Order of two Bloch levels at L in a face-centred cubic lattice with space group Fd3̄

A particle in the infinite continuum has H = −∇² + V, with

V = −2 C₁ − 0.6 C₂
C₁ = cos(2x + 2y) − cos(2x − 2y) + cyclic
C₂ = cos(5x + y + 3z) − cos(5x + y − 3z) + cos(5x − y + 3z) + cos(5x − y − 3z) + cyclic

Lengths are in units of a/2π and energies of (2πħ/a)²/2m, for a cube of side a. Reciprocal vectors G = (h, j, l) have integer entries that are all even or all odd, and |G|² = h² + j² + l².

At Bloch vector k = (1/2, 1/2, 1/2), sector A is even under (x, y, z) → (−y, −z, −x). Sector B is odd under (−y, −z, −x). Bound their lowest levels, E_A and E_B, and Δ = E_B − E_A. “+ cyclic” adds the two images, under x → y → z → x, of all the terms before it in its sum.

Bounds and percentage ranges are rounded outwards (lower limits down, upper ones up), and each term in a sum's upper bound is rounded up. Percentages, and bounds on Δ for this V, come from the printed numbers.

Term by term V ≥ −(2×6 + 0.6×12) = −19.2, and subdividing the cell proves V ≥ v = −6.91.

Sector A has symmetrized waves of kinetic energy 0.75, 2.75, 4.75, …, of which 13 are needed.

function | kinetic energy t | mean square
f₁ = cos(x/2 + y/2 + z/2) | 0.75 | 1/2
f₂ = cos(3x/2 + 3y/2 − z/2) + cyclic | 4.75 | 3/2
f₃ = cos(5x/2 + y/2 − 3z/2) + cyclic | 8.75 | 3/2
f₄ = cos(5x/2 − 3y/2 + z/2) + cyclic | 8.75 | 3/2
f₅ = cos(5x/2 + 5y/2 + z/2) + cyclic | 12.75 | 3/2
f₆ = cos(9x/2 + y/2 + 5z/2) + cyclic | 26.75 | 3/2
f₇ = cos(9x/2 − 3y/2 + 5z/2) + cyclic | 28.75 | 3/2
f₈ = cos(9x/2 + y/2 − 7z/2) + cyclic | 32.75 | 3/2
f₉ = cos(9x/2 − 3y/2 − 7z/2) + cyclic | 34.75 | 3/2
f₁₀ = cos(11x/2 − y/2 − 5z/2) + cyclic | 36.75 | 3/2
f₁₁ = cos(11x/2 + 3y/2 − 5z/2) + cyclic | 38.75 | 3/2
f₁₂ = cos(11x/2 − y/2 + 7z/2) + cyclic | 42.75 | 3/2
f₁₃ = cos(11x/2 + 3y/2 + 7z/2) + cyclic | 44.75 | 3/2

C₁f₁ = (1/2) f₂ − (1/2) f₃ − (1/2) f₄ + (1/2) f₅
C₂f₁ = (1/2) f₆ + (1/2) f₇ − (1/2) f₈ + (1/2) f₉ + (1/2) f₁₀ − (1/2) f₁₁ + (1/2) f₁₂ + (1/2) f₁₃
Vf₁ = −f₂ + f₃ + f₄ − f₅ − 0.3 f₆ − 0.3 f₇ + 0.3 f₈ − 0.3 f₉ − 0.3 f₁₀ + 0.3 f₁₁ − 0.3 f₁₂ − 0.3 f₁₃

So f₁ has energy θ = 0.75, and squared couplings (after normalization) w₂ = 1²×3 = 3, w₃ = 1²×3 = 3, w₄ = 1²×3 = 3, w₅ = 1²×3 = 3, w₆ = 0.3²×3 = 0.27, w₇ = 0.3²×3 = 0.27, w₈ = 0.3²×3 = 0.27, w₉ = 0.3²×3 = 0.27, w₁₀ = 0.3²×3 = 0.27, w₁₁ = 0.3²×3 = 0.27, w₁₂ = 0.3²×3 = 0.27 and w₁₃ = 0.3²×3 = 0.27. W = V − v is nonnegative with mean 6.91 in f₁, so Cauchy–Schwarz gives W ≥ |Wf₁⟩⟨Wf₁|/⟨f₁, Wf₁⟩ (Aronszajn). This rank-one term lifts the lowest level of −∇² + v from −6.16 to at least E, for any E between that and the next level, −4.16, at which Σ w/(t + v − E) ≤ 6.91²/(E + 6.16) − 6.91. At E = −4.17 the left side is 3/2.01 + 6/6.01 + 3/10.01 + 0.27/24.01 + 0.27/26.01 + 0.27/30.01 + 0.27/32.01 + 0.27/34.01 + 0.27/36.01 + 0.27/40.01 + 0.27/42.01 ≤ 1.493 + 0.999 + 0.300 + 0.012 + 0.011 + 0.009 + 0.009 + 0.008 + 0.008 + 0.007 + 0.007 = 2.863 and the right is at least 17.084, so E_A ≥ −4.17. V averages 2 in f₂, so f₁ + u f₂ has energy (0.75 − 6 u + 20.25 u²)/(1 + 3 u²), and u = 0.15 gives E_A ≤ 0.29.

Sector B starts at t = 0.75, 2.75, 4.75, …, of which 13 are needed.

function | t | mean square
g₁ = sin(x/2 + y/2 + z/2) | 0.75 | 1/2
g₂ = sin(3x/2 + 3y/2 − z/2) + cyclic | 4.75 | 3/2
g₃ = sin(5x/2 + y/2 − 3z/2) + cyclic | 8.75 | 3/2
g₄ = sin(5x/2 − 3y/2 + z/2) + cyclic | 8.75 | 3/2
g₅ = sin(5x/2 + 5y/2 + z/2) + cyclic | 12.75 | 3/2
g₆ = sin(9x/2 + y/2 + 5z/2) + cyclic | 26.75 | 3/2
g₇ = sin(9x/2 − 3y/2 + 5z/2) + cyclic | 28.75 | 3/2
g₈ = sin(9x/2 + y/2 − 7z/2) + cyclic | 32.75 | 3/2
g₉ = sin(9x/2 − 3y/2 − 7z/2) + cyclic | 34.75 | 3/2
g₁₀ = sin(11x/2 − y/2 − 5z/2) + cyclic | 36.75 | 3/2
g₁₁ = sin(11x/2 + 3y/2 − 5z/2) + cyclic | 38.75 | 3/2
g₁₂ = sin(11x/2 − y/2 + 7z/2) + cyclic | 42.75 | 3/2
g₁₃ = sin(11x/2 + 3y/2 + 7z/2) + cyclic | 44.75 | 3/2

C₁g₁ = −(1/2) g₂ − (1/2) g₃ − (1/2) g₄ + (1/2) g₅
C₂g₁ = −(1/2) g₆ − (1/2) g₇ + (1/2) g₈ − (1/2) g₉ + (1/2) g₁₀ − (1/2) g₁₁ + (1/2) g₁₂ + (1/2) g₁₃
Vg₁ = g₂ + g₃ + g₄ − g₅ + 0.3 g₆ + 0.3 g₇ − 0.3 g₈ + 0.3 g₉ − 0.3 g₁₀ + 0.3 g₁₁ − 0.3 g₁₂ − 0.3 g₁₃

Here θ = 0.75, and w₂ = 1²×3 = 3, w₃ = 1²×3 = 3, w₄ = 1²×3 = 3, w₅ = 1²×3 = 3, w₆ = 0.3²×3 = 0.27, w₇ = 0.3²×3 = 0.27, w₈ = 0.3²×3 = 0.27, w₉ = 0.3²×3 = 0.27, w₁₀ = 0.3²×3 = 0.27, w₁₁ = 0.3²×3 = 0.27, w₁₂ = 0.3²×3 = 0.27 and w₁₃ = 0.3²×3 = 0.27. Now W has mean 6.91, and E = −4.17 lies between −6.16 and −4.16. The sum is 3/2.01 + 6/6.01 + 3/10.01 + 0.27/24.01 + 0.27/26.01 + 0.27/30.01 + 0.27/32.01 + 0.27/34.01 + 0.27/36.01 + 0.27/40.01 + 0.27/42.01 ≤ 1.493 + 0.999 + 0.300 + 0.012 + 0.011 + 0.009 + 0.009 + 0.008 + 0.008 + 0.007 + 0.007 = 2.863, against 6.91²/1.99 − 6.91 ≥ 17.084, so E_B ≥ −4.17. V averages 2 in g₂, so g₁ + u g₂ has energy (0.75 + 6 u + 20.25 u²)/(1 + 3 u²), and u = −0.15 gives E_B ≤ 0.29.

So far −4.46 ≤ Δ ≤ 4.46, which leaves the order open. Now let P project on a sector's n functions of least kinetic energy, listed above or not. Ritz's upper bound ignores the rest. Schur's lower bound keeps the couplings to them, but lowers V to −6.91 among them. Aronszajn's lowers W = V + 6.91 ≥ 0 to WP(PWP)⁻¹PW, and also bounds the second level, which Temple's inequality needs.

sector | n | Ritz (upper) | Schur | Aronszajn | Temple | (upper − best lower)/splitting | time
A | 1 | 0.75 | −4.17 | −4.17 | no bound | 3.6×10⁴% | 8 ms
A | 3 | 0.29 | −1.57 | −1.21 | no bound | 1.1×10⁴% | 6 ms
A | 7 | −0.09 | −0.62 | −0.56 | −2.68 | 3401% | 7 ms
A | 17 | −0.27 | −0.40 | −0.39 | −1.23 | 868% | 11 ms
A | 40 | −0.332 | −0.370 | −0.369 | −0.755 | 268% | 22 ms
A | 94 | −0.36292 | −0.36361 | −0.36360 | −0.37786 | 4.9% | 65 ms
A | 180 | −0.363516 | −0.363539 | −0.363539 | −0.364304 | 0.17% | 0.1 s
B | 1 | 0.75 | −4.17 | −4.17 | no bound | 3.6×10⁴% | 4 ms
B | 3 | 0.29 | −1.57 | −1.20 | no bound | 1.1×10⁴% | 5 ms
B | 7 | −0.10 | −0.63 | −0.58 | −2.73 | 3473% | 6 ms
B | 17 | −0.28 | −0.41 | −0.40 | −1.29 | 868% | 10 ms
B | 40 | −0.349 | −0.383 | −0.382 | −0.722 | 239% | 27 ms
B | 94 | −0.37670 | −0.37743 | −0.37742 | −0.39222 | 5.2% | 65 ms
B | 180 | −0.377336 | −0.377361 | −0.377361 | −0.378187 | 0.18% | 0.2 s

Hence −0.013845 ≤ Δ ≤ −0.013797, and B is lower. The table's percentages take the splitting as 0.013821. Among all the levels at this k (uncertified), E_A is band 2 and E_B is band 1.

First-order perturbation theory gives Δ = 0, missing the splitting. Second order gives 0.75 − 3/4 − 6/8 − 3/12 − 0.27/26 − 0.27/28 − 0.27/32 − 0.27/34 − 0.27/36 − 0.27/38 − 0.27/42 − 0.27/44 ≈ −1.06358 for A, which is provably too low, by 5056% to 5074% of |Δ|. For B it gives 0.75 − 3/4 − 6/8 − 3/12 − 0.27/26 − 0.27/28 − 0.27/32 − 0.27/34 − 0.27/36 − 0.27/38 − 0.27/42 − 0.27/44 ≈ −1.06358, which is provably too low, by 4956% to 4974% of |Δ|.

With λV in place of V, second order predicts Δ ≈ 0 at every λ.

λ | certified Δ
−1 | [0.170, 0.171]
0.25 | [−0.000951, −0.000950]
0.5 | [−0.00447, −0.00446]
1 | [−0.0139, −0.0137]
2 | [−0.0219, −0.0209]
4 | [−0.007, 0.011]